Cluster expansion of a lattice gas on the flattened diamond lattice: how to share the energy among clusters

The infinite flattened diamond lattice has sites (0,0,0), (1,1,1), repeated with periods (0,0,4), (2,0,2) and (0,2,2), with metric R² = 7x² + 7y² + z². Each site has an occupation n = 0 or 1, and H = Σ V nᵢnⱼ + Σ W nᵢnⱼnₖ − Σ μ nᵢ, counting each pair once, with couplings labelled by symmetry class. W acts on every image of the triangle (0,0,0), (1,1,1), (0,0,4) (4 per site).

class | R² | example | pairs per site
1 | 15 | (0,0,0) to (1,1,1) | 2
2 | 16 | (0,0,0) to (0,0,4) | 1
3 | 23 | (0,0,0) to (−1,1,3) | 2

Bound the ground-state energy per site, E₀, for (V₁, V₂, V₃, W, μ) = (4, 2, 2, 1, 23), (3, 2, 3, 1, 2) and (4, 4, 2, −1, 6).

With spatial averages θ = ⟨n⟩, P = ⟨nᵢnⱼ⟩ and T = ⟨nᵢnⱼnₖ⟩, the energy per site is E = 2V₁P₁ + V₂P₂ + 2V₃P₃ + 4WT − μθ. If a cluster's energy ε averages to E over its symmetry images, then E₀ ≥ min ε. Equal shares divide each coefficient by the number of such terms in the cluster. Optimized shares, from a linear program, move weight between terms that are congruent under the lattice's symmetries. Consistent marginals also allow differences of congruent products that are not in H, which average to zero too. Every bound is checked exactly on all states. The clusters need not be nested, and a site's letter also stands for its value.

sites | cluster | terms in θ, P₁, P₂, P₃, T | states up to symmetry
6 | a (1,1,−3), b (2,0,−2), c (0,2,−2), d (0,0,0), e (2,2,0), f (1,1,1) | 6, 4, 1, 4, 4 | 21
7 | a (0,0,−4), b (−1,−1,−3), c (1,1,−3), d (0,0,0), e (1,−1,3), f (−1,1,3), g (0,0,4) | 7, 4, 2, 4, 4 | 42
8 | a (0,0,0), b (1,1,1), c (2,0,2), d (0,2,2), e (1,−1,3), f (−1,1,3), g (0,0,4), k (1,1,5) | 8, 8, 2, 5, 6 | 88
11 | a (1,1,−3), b (2,0,−2), c (0,2,−2), d (0,0,0), e (2,2,0), f (1,1,1), g (2,0,2), k (0,2,2), l (0,0,4), m (2,2,4), o (1,1,5) | 11, 8, 6, 8, 12 | 420
12 | a (1,−1,−1), b (−1,1,−1), c (0,0,0), d (1,1,1), e (2,0,2), f (0,2,2), g (1,−1,3), k (−1,1,3), l (0,0,4), m (1,1,5), o (2,0,6), p (0,2,6) | 12, 12, 6, 9, 14 | 1120

The 6-site cluster can be checked by hand. The table below lists its states up to symmetry, with their sums of the terms in θ, P₁, P₂, P₃, T, and their energies.
For (4, 2, 2, 1, 23), equal shares for (θ, P₁, P₂, P₃, T) are (−23/6, 2, 2, 1, 1), which gives ε₁ ≥ −46/3. Adding −(5/2)(a + f) + (5/4)(b + c + d + e), which averages to 0, gives ε₁′ ≥ −32/3.
For (3, 2, 3, 1, 2), equal shares are (−1/3, 3/2, 2, 3/2, 1), which gives ε₂ ≥ −4/3. Adding −(1/3)(a + f) + (1/6)(b + c + d + e), which averages to 0, gives ε₂′ ≥ −2/3.
For (4, 4, 2, −1, 6), equal shares are (−1, 2, 4, 1, −1), which gives ε₃ ≥ −4. Adding −(a + f) + (1/2)(b + c + d + e), which averages to 0, gives ε₃′ ≥ −2.

abcdef | sums of its terms | 6ε₁ | 12ε₁′ | 6ε₂ | 6ε₂′ | ε₃ | 2ε₃′
000000 | 0, 0, 0, 0, 0 | 0 | 0 | 0 | 0 | 0 | 0
000001 | 1, 0, 0, 0, 0 | −23 | −76 | −2 | −4 | −1 | −4
000010 | 1, 0, 0, 0, 0 | −23 | −31 | −2 | −1 | −1 | −1
000011 | 2, 1, 0, 0, 0 | −34 | −83 | 5 | 4 | 0 | −1
000110 | 2, 0, 0, 0, 0 | −46 | −62 | −4 | −2 | −2 | −2
000111 | 3, 2, 0, 0, 0 | −45 | −90 | 12 | 12 | 1 | 2
001001 | 2, 0, 0, 1, 0 | −40 | −95 | 5 | 4 | −1 | −3
001010 | 2, 0, 0, 0, 0 | −46 | −62 | −4 | −2 | −2 | −2
001011 | 3, 1, 0, 1, 0 | −51 | −102 | 12 | 12 | 0 | 0
001110 | 3, 0, 0, 0, 0 | −69 | −93 | −6 | −3 | −3 | −3
001111 | 4, 2, 0, 1, 0 | −62 | −109 | 19 | 20 | 1 | 3
011001 | 3, 0, 0, 2, 0 | −57 | −114 | 12 | 12 | −1 | −2
011011 | 4, 1, 0, 2, 0 | −68 | −121 | 19 | 20 | 0 | 1
011110 | 4, 0, 0, 0, 0 | −92 | −124 | −8 | −4 | −4 | −4
011111 | 5, 2, 0, 2, 0 | −79 | −128 | 26 | 28 | 1 | 4
100001 | 2, 0, 1, 0, 0 | −34 | −128 | 8 | 4 | 2 | 0
100011 | 3, 1, 1, 1, 1 | −33 | −111 | 30 | 27 | 3 | 3
100111 | 4, 2, 1, 2, 2 | −32 | −94 | 52 | 50 | 4 | 6
101011 | 4, 2, 1, 2, 2 | −32 | −94 | 52 | 50 | 4 | 6
101111 | 5, 3, 1, 3, 3 | −31 | −77 | 74 | 73 | 5 | 9
111111 | 6, 4, 1, 4, 4 | −30 | −60 | 96 | 96 | 6 | 12

For (4, 2, 2, 1, 23), take particles only where x ≡ 1 mod 2 (2-site cell, space group I-4m2). Its moments (θ, P₁, P₂, P₃, T) are (1/2, 0, 1/2, 0, 0), so E₀ ≤ −21/2. The table gives a lowest state of each cluster under equal shares, and its lower bounds. Gaps, in brackets, are relative to the ordering energy (a uniformly random configuration’s energy minus this one’s), −15/2 + 21/2 = 3. An entry “same” repeats the bound to its left.

sites | lowest state | equal | optimized | marginals
6 | 011110 | −46/3 (161%) | −32/3 (5.6%) | same
7 | 0110110 | −92/7 (88%) | −32/3 (5.6%) | same
8 | 10111101 | −241/20 (52%) | −32/3 (5.6%) | −21/2
11 | 01111011110 | −508/33 (163%) | −32/3 (5.6%) | −21/2
12 | 110100110111 | −109/9 (54%) | −21/2 | same

So E₀ = −21/2. On 6 sites equal shares pick 011110, which, averaged over the cluster's symmetries, gives ⟨b⟩ = 1 but ⟨a⟩ = 0, although these are congruent. On 8 sites optimized shares still allow 01111110 (1/3) and 10110011 (2/3), which give ⟨bce⟩ = 1/3 but ⟨abc⟩ = 0.

For (3, 2, 3, 1, 2), take particles only where z ≡ 0, 2 mod 7 (14-site cell, space group I4₁/amd). Its moments are (2/7, 0, 0, 0, 0), so E₀ ≤ −4/7. Gaps, in brackets, are relative to the ordering energy, 3 + 4/7 = 25/7.

sites | lowest state | equal | optimized | marginals
6 | 011110 | −4/3 (21%) | −2/3 (2.7%) | same
7 | 0110110 | −8/7 (16%) | −2/3 (2.7%) | same
8 | 00001101 | −3/4 (5.0%) | −2/3 (2.7%) | −4/7
11 | 01111000001 | −10/11 (9.5%) | −2/3 (2.7%) | −4/7
12 | 110000001011 | −5/6 (7.3%) | −4/7 | same

So E₀ = −4/7. On 8 sites optimized shares still allow 00110010 (2/3) and 10000001 (1/3), which give ⟨be⟩ = 1/3 but ⟨ac⟩ = 0.

For (4, 4, 2, −1, 6), take the structure found for (3, 2, 3, 1, 2). Its moments are (2/7, 0, 0, 0, 0), so E₀ ≤ −12/7. Gaps, in brackets, are relative to the ordering energy, 1/2 + 12/7 = 31/14.

sites | lowest state | equal | optimized | marginals
6 | 011110 | −4 (103%) | −2 (13%) | same
7 | 0110110 | −24/7 (77%) | −2 (13%) | same
8 | 00001101 | −9/4 (24%) | −2 (13%) | −12/7
11 | 01111000001 | −30/11 (46%) | −2 (13%) | −12/7
12 | 110100001011 | −23/9 (38%) | −12/7 | same

So E₀ = −12/7.

The linear programs for the two largest clusters took 0.2 s on 11 sites and 0.5 s on 12 sites.